Stability against breakup of charges (−2, −1, +3, −1) of masses (2, 1.5, 1, 1) in a plane

Four point charges move in a continuous plane, with H = Σ pᵢ²/2mᵢ + Σᵢ<ⱼ qᵢqⱼ/rᵢⱼ and ħ = 1. Particles 1 to 4 have charges −2, −1, +3, −1 and masses 2, 1.5, 1, 1. E is the bottom of the spectrum, at zero total momentum. Labels such as 13 name groups of particles. Is there a bound state, and by how much?

All bounds are rounded outwards (lower ones down, upper ones up). Percentages come from the printed numbers and, except the first trial function's, are rounded down.

By the HVZ theorem the continuum starts at the lowest breakup into two fragments. A trial energy proves binding only against lower bounds on those. A fragment with no attraction counts as 0, and a pair with attraction −g/r and ν = 1/mᵢ + 1/mⱼ has −2g²/ν. Triples are bounded below by a verified local energy (Barta) or by their pairs. Upper bounds come from Gaussians or from their own breakups. Rounded outwards:
13: g = 6, ν = 1.5, energy −48
23: g = 3, ν = 5/3, energy −10.8
34: g = 3, ν = 2, energy −9
123: [−50.845, −50.456], at least 5.1% below its pair 13
134: [−50.047, −49.767], at least 3.6% below its pair 13
234: [−16.861, −16.814], at least 55% below its pair 23

The breakups are:
fragments | their charges | energy
123 + 4 | 0, −1 | [−50.845, −50.456]
134 + 2 | 0, −1 | [−50.047, −49.767]
13 + 24 | +1, −2 | −48
234 + 1 | +1, −2 | [−16.861, −16.814]
14 + 23 | −3, +2 | −10.8
12 + 34 | −3, +2 | −9
124 + 3 | −4, +3 | 0
The lowest is 123 + 4.

A first trial function is exp(−Σ aᵢⱼrᵢⱼ²), with a₁₃ = 25, a₂₃ = 0.65, a₃₄ = 0.024 and the rest zero. Its kinetic energy is Σaν ≈ (25 × 1.5 + 0.65 × 5/3 + 0.024 × 2) ≈ 38.6. Each ⟨1/r⟩ is √(2π/Ω), where Ω is the pair's resistance in a network of conductances aᵢⱼ: Ω₁₂ = 1.578, Ω₁₃ = 0.04000, Ω₁₄ = 41.71, Ω₂₃ = 1.538, Ω₂₄ = 43.21, Ω₃₄ = 41.67. The potential energy is 2 × 1.995 − 6 × 12.53 + 2 × 0.3881 − 3 × 2.021 + 0.3813 − 3 × 0.3883 ≈ −77.3. The total, about −38.7, is 24% short of −50.845.

Sums of such Gaussians, with every aᵢⱼ locally optimized as a random search adds terms, under a growing cap on their widths, give in ball arithmetic the upper bounds U. Margins are relative, and rounded down.
Gaussians | U | margin below −50.845 | below −50.456 (no proof) | seconds
1 | −39.1 | −23.1% | −22.6% | 0.08
3 | −48.8 | −4.03% | −3.29% | 0.2
8 | −50.1 | −1.47% | −0.706% | 0.7
20 | −50.432 | −0.813% | −0.0476% | 1.5
60 | −50.507 | −0.665% | 0.101% | 3.2
200 | −50.530 | −0.620% | 0.146% | 13

The best U is 0.074 below the fragments' own upper bound, but two upper bounds prove nothing. Binding stays unproved until 123 + 4 can be shown to lie above −50.530. A separate splitting of H into triples gives E ≥ −51.46, so the binding energy is at most 1.01.

In the last trial state (⟨1/r⟩ is rounded so as to raise the energy, and ⟨r⟩ is uncertified):
pairs | qᵢqⱼ | ⟨1/r⟩ | ⟨r⟩ | ⟨r⟩ of the pair alone
12 | +2 | 3.6057 | 0.522 | –
13 | −6 | 15.826 | 0.127 | 0.125
14 | +2 | 1.3875 | 1.79 | –
23 | −3 | 4.1861 | 0.517 | 0.278
24 | +1 | 0.97348 | 1.93 | –
34 | −3 | 1.5014 | 1.79 | 0.333